Building the Kantorovich potential of three electrons on 8 sites of a body-centred cubic lattice

A finite lattice model has three electrons, at most one per site. With coordinates in units of 1/√3, the sites are A (5,1,0), B (2,0,1), C (2,2,1), D (4,2,1), E (3,1,2), F (1,3,2), G (3,3,2), H (0,4,3). The softened Coulomb pair energy 120/√(r² + 1) is rounded to w = 85, 79, 63, 56, 54, 44, 40, 31 at squared distances r² = 1, 4/3, 8/3, 11/3, 4, 19/3, 8, 43/3. The mean occupations are ρ = A 0.2, B 0.3, C 0.25, D 0.5, E 0.45, F 0.4, G 0.5, H 0.4. A plan is a mixture of configurations (lists of occupied sites) with these means, and V is the least mean repulsion of any plan. No quantum state with these occupations has less.

The pair energies are
   B  C  D  E  F  G  H
A 56 56 85 63 40 54 31
B    79 63 85 56 56 40
C       79 85 85 85 54
D          85 56 85 40
E             63 79 44
F                79 85
G                   56

Given any potential u on the sites, call a configuration's repulsion minus its sum of u its net energy. If c is the lowest of the 56 net energies, averaging gives V ≥ c + Σ u_i ρ_i. Start from the Hartree potential Σ_{j≠i} w_ij ρ_j, rounded: u = A 157, B 167, C 211, D 175, E 184, F 176, G 181, H 134. The lowest is ACF, with c = 181 − 157 − 211 − 176 = −363, so V ≥ −363 + 519.05 = 156.05.

If every lowest configuration has at most k electrons in a set S, but ρ(S) > k, raising u on S by δ gains δ(ρ(S) − k), until a fuller configuration ties. Each step scans many sets for an S with a large gain. It lists the configurations that are lowest, then one that ties with them soonest and its present net energy. A site written twice counts double, and is raised by 2δ.
1. S = BDEG has ρ = 1.75 but gets none from ACF. ACG has 1 there, at 195 − 157 − 211 − 181 = −354, so δ = 9. Now u = (157, 176, 211, 184, 193, 176, 190, 134), c = −363, V ≥ 171.8.
2. S = DEG has ρ = 1.45 but gets at most 1 from ACF, ACG. DEF has 2 there, at 204 − 184 − 193 − 176 = −349, so δ = 14. Now u = (157, 176, 211, 198, 207, 176, 204, 134), c = −377, V ≥ 178.1.
3. S = FGH has ρ = 1.3 but gets 1 from ACG, DEF. EFG has 2 there, at 221 − 207 − 176 − 204 = −366, so δ = 11. Now u = (157, 176, 211, 198, 207, 187, 215, 145), c = −388, V ≥ 181.4.
4. S = BCDH has ρ = 1.45 but gets at most 1 from ACG, DEF, EFG, EGH. BDF has 2 there, at 175 − 176 − 198 − 187 = −386, so δ = 2. Now u = (157, 178, 213, 200, 207, 187, 215, 147), c = −390, V ≥ 182.3.
5. S = ADH has ρ = 1.1 but gets 1 from ACG, BDF, DEF, EGH. CDH has 2 there, at 173 − 213 − 200 − 147 = −387, so δ = 3. Now u = (160, 178, 213, 203, 207, 187, 215, 150), c = −393, V ≥ 182.6.
6. S = AABDEH has ρ = 2.05 but gets 2 from ACG, BDF, CDH, DEF, EGH. DEH has 3 there, at 169 − 203 − 207 − 150 = −391, so δ = 2. Now u = (164, 180, 213, 205, 209, 187, 215, 152), c = −397, V ≥ 182.7.

The lowest configurations can now be mixed into ρ, and such a plan attains the bound:
probability | configuration | repulsion | sum of u
0.3 | BDF | 63 + 56 + 56 = 175 | 572
0.3 | EGH | 79 + 44 + 56 = 179 | 576
0.2 | ACG | 56 + 54 + 85 = 195 | 592
0.1 | DEF | 85 + 56 + 63 = 204 | 601
0.05 | CDH | 79 + 54 + 40 = 173 | 570
0.05 | DEH | 85 + 40 + 44 = 169 | 566
Hence V = 0.3·175 + 0.3·179 + 0.2·195 + 0.1·204 + 0.05·173 + 0.05·169 = 182.7, which is 76.65 below the mean field, Σ_{i<j} w_ij ρ_i ρ_j ≈ 259.35. Relative to that 76.65, the gap was 35% initially, 14% after step 1, 1.7% after step 3 and 0.13% after step 5.

Other starting points would have given:
trial potential | u, rounded | lowest | V ≥ | gap
zero | 0, 0, 0, 0, 0, 0, 0, 0 | ABH | 127 | 73%
the Fermi–Amaldi potential, 2/3 of Σ_{j≠i} w_ij ρ_j | 105, 111, 141, 117, 123, 117, 121, 89 | ACH | 152.3 | 40%
the potential of ρ less the one unit of charge nearest the site (its own first) | 96, 109, 147, 132, 137, 125, 138, 88 | CDH | 176.5 | 8.1%